Closed-form bounds for a 10-site piece of the square lattice in the Hubbard model

The sites, with one orbital each, lie on a square grid:

 1   2       3
 4   5   6   7   8
     9  10

The 11 nearest-neighbour bonds are 1–2, 4–5–6–7–8, 9–10, 1–4, 2–5, 3–7, 5–9 and 6–10. The Hamiltonian is H = −t Σ hᵢⱼ + U Σ nᵢ↑nᵢ↓, where hᵢⱼ = Σσ (c†ᵢσ cⱼσ + h.c.) hops along a bond. Here t = 1 and U = 12, so energies are in units of t.

We bracket E₀, the lowest energy of this finite lattice model with 10 electrons, from the bond graph and its spectrum. Working figures are rounded, while bounds come from interval arithmetic.

Bounds are rounded outwards (lower ones down, upper ones up), and working figures to the nearest. Gaps and percentages come from the printed bounds.

The graph is bipartite, with the six sites 2, 3, 4, 6, 8 and 9 on one sublattice and four on the other, so by Lieb's theorem the ground state has spin 1. Its adjacency matrix A has four zero eigenvalues, and the others are ±x, where y = x² solves y³ − 11y² + 34y − 30 = 0. So x = 2.5396, 1.7321 and 1.2452. Dropping the repulsion gives E₀ ≥ −2Σx ≥ −11.034.

At half filling the repulsion equals 6Σ(nᵢ − 1)². Give each site all of its repulsion and half of each hop. Its d neighbours act as one orbital with hopping √d/2, so that star's lowest energy is 3 − √(9 + d). With two of degree 1, five of degree 2, two of degree 3 and one of degree 4, E₀ ≥ −2×0.1623 − 5×0.3167 − 2×0.4642 − 0.6056 = −3.4421.

Langer and Mattis's bound splits H − 30 by spin, into two copies of Tσ + 3Σsᵢ(nᵢσ − ½), where Tσ is one spin's hopping and sᵢ = 2nᵢ,−σ − 1 = ±1 is conserved. With s the diagonal matrix of those signs, each is at least −½tr√(A² + 9 − 3(As + sA)). Changing sign on one sublattice reverses only the last term, so by concavity it can be dropped:
E₀ ≥ 30 − tr√(A² + 9) ≈ 30 − 2(3.9306 + 3.4641 + 3.2482) − 4×3 = −3.2858, and the certified bound is E₀ ≥ −3.286.

Counting closed walks avoids the eigenvalues. From tr A² = 22, Jensen's inequality gives E₀ ≥ 30 − 10√(11/5 + 9) ≥ −3.467. The graph has 11 bonds, 17 two-bond paths, 24 three-bond paths, six three-armed stars, two 4-cycles and five tailed 4-cycles, so tr A⁴ = 2×11 + 4×17 + 8×2 = 106 and tr A⁶ = 2×11 + 12×17 + 6×24 + 12×6 + 48×2 + 12×5 = 598. The Gauss rule with these moments of y = x² has nodes at the roots of 3y² − 19y + 10, 0.57930 and 5.75403, with weights 6.86805 and 3.13195. It can only overestimate √(y + 9), whose fourth derivative is negative, so E₀ ≥ −3.288, which recovers 99% of the 0.181 that Jensen lost.

For upper bounds, let the two spins fill the negative levels of −A with opposite staggered potentials ±Δ. At Δ = 5.8, with ω = √(x² + Δ²), each eigenvalue ±x contributes −x²/ω to the hopping energy and Δ/ω to the total staggered moment.

x | eigenvalues | ω | x²/ω | Δ/ω
2.5396 | 2 | 6.3316 | 1.0186 | 0.9160
1.7321 | 2 | 6.0531 | 0.4956 | 0.9582
1.2452 | 2 | 5.9322 | 0.2614 | 0.9777
0.0000 | 4 | 5.8000 | 0.0000 | 1.0000

The hopping energy is −3.5512, and the moment per site is m = 0.97038. Each site's double occupancy is (1 − mᵢ²)/4, and uneven moments only lower the total, so this spin-density wave's repulsion is at most 30(1 − m²) ≈ 1.7509, and E₀ ≤ −1.800. A self-consistent unrestricted determinant reaches −1.804, with |n↑ − n↓| = 0.99 (3, 8), 0.97 (1, 2, 4, 9, 10), 0.96 (6, 7) and 0.95 (5) on the sites in brackets.

A product of singlets puts the two-electron ground state on 1–4, 5–9, 6–10 and 7–8 (6 − √40 = −0.3246 each), and leaves one electron on each of sites 2 and 3. The other seven bonds average to zero, so E₀ ≤ −1.298.

With the unrestricted determinant, −3.286 ≤ E₀ ≤ −1.804, a gap of 82% of that state's binding energy from separate sites. Redoing the closed-form constructions at other U gives:

U | E₀ ≥ | ≤ spin-density wave | ≤ product of singlets | gap to the best of these
0.5 | −10.312 | −10.002 | −7.062 | 3.1%
1 | −9.644 | −9.016 | −6.246 | 7.0%
2 | −8.466 | −7.249 | −4.944 | 17%
4 | −6.653 | −4.773 | −3.313 | 39%
8 | −4.469 | −2.643 | −1.888 | 69%
16 | −2.573 | −1.361 | −0.984 | 89%